Weighted clusters for the spin-1 bilinear-biquadratic model on the square-kagome lattice, J = (1, 0.4), b = −0.5

Spins 1 sit on the infinite square-kagome lattice (corner-sharing triangles around squares and octagons). Its 2D cell has six sites (A1, A2, B1 to B4), and B2(0,1) is B2 shifted by (0,1) cells. Each cell's twelve bonds form two symmetry classes:
class 1, J₁ = 1: A1–B1, A1–B2(0,1), A1–B3, A1–B4(0,1), A2–B1(−1,0), A2–B2(−1,0), A2–B3, A2–B4 (making a connected net)
class 2, J₂ = 0.4: B1–B2, B1–B3, B2–B4, B3–B4 (making squares)
H = Σ J [Sᵢ·Sⱼ + b (Sᵢ·Sⱼ)²] counts each bond once, with b = −0.5 and ħ = 1. Bound the ground-state energy per site, e.

Bounds are rounded outwards (lower ones down, upper ones up). Gaps and percentages come from the printed numbers.

Let c₁, c₂ be the means of ⟨S·S⟩ over each class and q₁, q₂ those of ⟨(S·S)²⟩ over each class. Then e = (4/3)c₁ + (4/15)c₂ − (2/3)q₁ − (2/15)q₂. One bond has S·S = −2, −1, 1 at total spin 0, 1, 2, with levels −4, −1.5, 0.5 in class 1; −1.6, −0.6, 0.2 in class 2. Term by term, e ≥ −(4/3) × 4 − (2/3) × 1.6 = −6.4000.

Any state bounds e from above. These repeat a unit along the given cell vectors, perhaps with commuting or disjoint gates on top, so that interval arithmetic can evaluate them on the infinite lattice.
optimized unit | repeated by | e ≤
six unentangled spins | (1,0) (0,1) | −2.5333
two 10-site and one 4-site cluster | (2,0) (1,−2) | −2.8890
two 10-site and one 4-site cluster joined by five 3-site and one 2-site gate | (2,0) (1,−2) | −3.0264

For Anderson's cluster bound, spread one cell's total couplings, 8 for c₁, 1.6 for c₂, −4 for q₁ and −0.8 for q₂, over the matching terms in a cluster, to make an operator W. Averaged over its symmetry copies, ⟨W⟩ = 6e in the ground state, so e ≥ λ/6 for its lowest eigenvalue λ. The weights can be tuned, and other terms added with weights that cancel over equivalent places, since neither changes that average. These are six of 46 clusters tried with tuned weights, each the best trade-off of bound and simplicity in its size range, except V, picked as a weaker contrast:
I, A1 with three of its four neighbours: A1, B1, B3, B2(0,1)
II, A1 with its four neighbours: A1, B1, B3, B2(0,1), B4(0,1)
III, a triangle with four of its six neighbours: A1, B1, B3, B2, B4, B2(0,1), B4(0,1)
IV, a triangle with four of its six neighbours and one further site: A1, B1, B3, B2, B4, A1(0,−1), B2(0,1), B4(0,1)
V, a class-2 square with its four neighbours: B1, B2, B4, B3, A1, A2, A1(0,−1), A2(1,0)
VI, a triangle with four of its six neighbours and three further sites: A1, B1, B3, B2, B4, A1(0,−1), B2(0,1), B4(0,1), B1(0,−1), B3(0,−1)

The table has certified lower bounds on e, with the number of free weights in brackets. The gap is from a row's best bound to the best trial state's energy, relative to 1.9597, that state's depth below the infinite-temperature energy −16/15.
cluster | sites | bonds by class | equal weights | tuned weights | added pair terms | added four-site terms | gap | seconds
I | 4 | 3+1 | −3.5181 | −3.3215 (4) | none free | none free | 15% | <0.1
II | 5 | 4+2 | −3.1041 | none free | none free | none free | 4.0% | <0.1
III | 7 | 4+5 | −3.4754 | −3.0878 (8) | none free | −3.0877 (12) | 3.1% | 0.3
IV | 8 | 6+5 | −3.5895 | −3.0875 (10) | −3.0775 (12) | −3.0770 (24) | 2.6% | 2
V | 8 | 8+4 | −3.5712 | none free | none free | none free | 28% | <0.1
VI | 10 | 8+6 | −3.3670 | −3.0764 (6) | none free | not run | 2.6% | 6
On VI, tuned weights close 85% of the gap from −3.3670 and added pair terms none. The 7 sites of III beat the 8 of V by 0.4835.

Number the sites of III from 1 to 7. Each row's terms share its weight evenly.
for | terms | equal weight | mean in a ground state of that W | tuned weight
c₁ | 1–2, 1–3 | 4 | −1.212 | 3.98
c₁ | 1–6, 1–7 | 4 | −1.228 | 4.02
c₂ | 2–3 | 0.32 | 0.950 | 1.66
c₂ | 2–4, 3–5 | 0.64 | −0.135 | −1.63
c₂ | 4–5 | 0.32 | −1.959 | −0.01
c₂ | 6–7 | 0.32 | 0.982 | 1.58
q₁ | 1–2, 1–3 | −2 | 2.380 | −2.15
q₁ | 1–6, 1–7 | −2 | 2.401 | −1.85
q₂ | 2–3 | −0.16 | 1.021 | 0.97
q₂ | 2–4, 3–5 | −0.32 | 1.498 | −1.84
q₂ | 4–5 | −0.16 | 3.930 | −0.14
q₂ | 6–7 | −0.16 | 1.018 | 0.21
Equal weights let c₂ be −1.959 on 4–5 but 0.982 on the equivalent 6–7. Tuning gives these two terms the weights −0.010 and 1.6, and both means become 0.922 in a mixture of the tuned W's lowest states. For total Sᶻ = 1, 2, 3, 4, 5, W's lowest levels are −18.5355, −18.5355, −18.5355, −18.5282, −18.5262, and no other sector goes below the least of them. With these rounded weights, interval Cholesky factorization proves W ≥ −18.5355, so e ≥ −3.0893. The table's −3.0878 comes from a separate certificate, with the weights tuned to seven decimals.

The best lower bound is the table's entry for VI with tuned weights, whose certificate isn't printed. So −3.0764 ≤ e ≤ −3.0264, which is 0.4931 to 0.5431 below the unentangled state's −2.5333. Diagonalizing 12 sites with periods (1,1) (1,−1) gives an uncertified −3.0686.
uncertified mean | optimum of cluster VI | best trial state | difference × coefficient in e
c₁ | −1.1955 | −1.1743 | 0.0283
c₂ | 0.8894 | 0.8760 | −0.0036
q₁ | 2.3750 | 2.3354 | 0.0264
q₂ | 1.0210 | 1.0306 | −0.0013
The last column adds up to 0.0498, which differs from cluster VI's gap of 0.0500 owing to rounding.

Retuning cluster IV, without added terms, at other values of b gives these bounds, beside its uncertified means:
b | e ≥ | c₁ | c₂ | q₁ | q₂
−1.1 | −5.2295 | −0.78 | −0.11 | 2.43 | 2.00
−0.9 | −4.4836 | −1.13 | 0.79 | 2.43 | 1.14
−0.7 | −3.7821 | −1.18 | 0.90 | 2.41 | 1.04
−0.3 | −2.4013 | −1.22 | 0.93 | 2.35 | 1.01
−0.1 | −1.7269 | −1.23 | 0.94 | 2.30 | 1.00
0.3 | −0.5616 | −0.81 | −0.57 | 1.43 | 1.17
Used as a trial state at another b, the original ground state has energy e + ((4/3)q₁ + (4/15)q₂)(b + 0.5), which can't be below that row's bound. Since e ≤ −3.0264, b = −0.1 gives (4/3)q₁ + (4/15)q₂ ≥ (−1.7269 + 3.0264)/0.4 ≥ 3.248 and b = −0.9 gives (4/3)q₁ + (4/15)q₂ ≤ (−4.4836 + 3.0264)/(−0.4) ≤ 3.643.